Bottom of the lowest band, from local energies, in a tetragonal lattice with space group P4₂/ncm

A particle in the infinite continuum has H = −∇² + V, where

V = −4 C₁ − 1.5 C₂
C₁ = cos x cos y cos z
C₂ = sin x sin 2z + sin y sin 2z

The coordinates are the phases bᵢ·r of the cell's reciprocal basis, so ∇² = ∂x² + ∂y² + 0.75∂z², with energies in units of ħ²b₁²/2m. Reciprocal vectors G = (h, j, l) have integer entries, and |G|² = h² + j² + 0.75l². Bound the least energy E₀, which is measured from V's mean.

Bounds are rounded outwards (lower ones down, upper ones up). Percentages come from the printed numbers.

Term by term V ≥ −(4×1 + 1.5×2) = −7, and subdividing the cell proves V ≥ v = −4.01. To improve on E₀ ≥ −4.01, write H = (∇ + ∇S)†·(∇ + ∇S) + ε, with S real and periodic. Here ε = V + ∇²S − |∇S|² is the local energy of exp(−S). The first term is nonnegative and annihilates exp(−S), so min ε ≤ E₀ ≤ max ε (Barta).

Build S from C₁ and C₂. Each symmetrized wave C below has −∇²C = tC, so its coefficient in ∇Cᵢ·∇Cⱼ is that in CᵢCⱼ times (tᵢ + tⱼ − t)/2.

wave | t | size at most
C₁ | 2.75 | 1
C₂ | 4 | 2
C₃ = sin x sin y | 2 | 1
C₄ = cos 2z | 3 | 1
C₅ = cos 2x + cos 2y | 4 | 2
C₆ = sin 2x cos y sin z + cos x sin 2y sin z | 5.75 | 2
C₇ = cos 2x cos 2z + cos 2y cos 2z | 7 | 2
C₈ = cos 2x cos 2y | 8 | 1
C₉ = cos 2x cos 2y cos 2z | 11 | 1
C₁₀ = sin 2x cos y sin 3z + cos x sin 2y sin 3z | 11.75 | 2
C₁₁ = cos 4z | 12 | 1
C₁₂ = sin x sin y cos 4z | 14 | 1
C₁₃ = cos 2x cos 4z + cos 2y cos 4z | 16 | 2

C₁² = 1/8 + (1/8) C₄ + (1/8) C₅ + (1/8) C₇ + (1/8) C₈ + (1/8) C₉, so |∇C₁|² = 11/32 + (5/32) C₄ + (3/32) C₅ − (3/32) C₇ − (5/32) C₈ − (11/32) C₉
C₁C₂ = (1/4) C₆ + (1/4) C₁₀, so ∇C₁·∇C₂ = (1/8) C₆ − (5/8) C₁₀
C₂² = 1/2 + C₃ − (1/4) C₅ − (1/2) C₁₁ − C₁₂ + (1/4) C₁₃, so |∇C₂|² = 2 + 3 C₃ − (1/2) C₅ + C₁₁ + 3 C₁₂ − C₁₃

For S = s₁C₁ + s₂C₂, ε has mean −0.34375 s₁² − 2 s₂², and its terms include C₁ times −4 − 2.75 s₁ and C₂ times −1.5 − 4 s₂.

The coefficients −16/11 and −0.375 would make ∇²S cancel V. Tuned for a term-by-term estimate, S = −0.68 C₁ − 0.29 C₂ gives
ε = −0.32715 − 2.13 C₁ − 0.34 C₂ − 0.2523 C₃ − 0.07225 C₄ − 0.0013 C₅ − 0.0493 C₆ + 0.04335 C₇ + 0.07225 C₈ + 0.15895 C₉ + 0.2465 C₁₀ − 0.0841 C₁₁ − 0.2523 C₁₂ + 0.0841 C₁₃.
The waves add up to at most 4.5513 in size, so E₀ ≥ −4.879, which is no better than v.

Tuned for the true minimum, S = −0.98 C₁ − 0.24 C₂ gives
ε = −0.4453375 − 1.305 C₁ − 0.54 C₂ − 0.1728 C₃ − 0.1500625 C₄ − 0.0612375 C₅ − 0.0588 C₆ + 0.0900375 C₇ + 0.1500625 C₈ + 0.3301375 C₉ + 0.294 C₁₀ − 0.0576 C₁₁ − 0.1728 C₁₂ + 0.0576 C₁₃.
Subdivision proves −1.557 ≤ ε ≤ 1.31 everywhere.

Since min ε is concave in S, it can be maximized numerically, and then proved by subdivision. The listed waves join S in order of their terms' sizes in the last ε above. The shortfall is measured from the upper end of −0.9692 ≤ E₀ ≤ −0.9691, which Ritz's method and a Schur complement give in 629 fully symmetric functions (the ground state is positive, so it has that symmetry).

waves in S | rounded coefficients of C₁, C₂ | E₀ ≥ | relative shortfall | time
C₁ and C₂ | −0.99, −0.24 | −1.557 | 61% | 0.2 s
+ C₉, C₁₀ | −1.1, −0.25 | −1.462 | 51% | 2.6 s
+ C₃, C₇, C₁₂ | −1.2, −0.30 | −1.269 | 31% | 0.8 s
+ C₄, C₅, C₆, C₈, C₁₁, C₁₃ | −1.2, −0.30 | −1.142 | 18% | 0.97 s
+ 13 more from the previous row's ε | −1.3, −0.33 | −1.046 | 7.9% | 1.5 s

Second-order perturbation theory gives −4²×(1/8)/2.75 − 1.5²×(1/2)/4 ≈ −1.009, which is provably too low, by about 4.1% of |E₀|.

Scale V by λ, and compare the first row's bound and relative shortfall with those of the Schur complement on the 6 functions of least t, which lowers λV among the rest to a floor proved afresh for each λ. Barta's bounds use the unrounded coefficients.

λ | E₀ at most | floor of λV | rounded coefficients in S | Barta | Schur
0.25 | −0.063009 | −1.01 | −0.34, −0.086 | −0.1515 (140%) | −0.063081 (0.11%)
1 | −0.9691 | −4.01 | −0.99, −0.24 | −1.557 (61%) | −1.040 (7.3%)
4 | −9.08 | −16.1 | −2.3, −0.55 | −10.23 (13%) | −13.15 (45%)
16 | −50.0 | −64.2 | −4.8, −1.2 | −52.0 (4.0%) | −70.3 (41%)

Barta's bound is the higher only at λ = 4 and 16.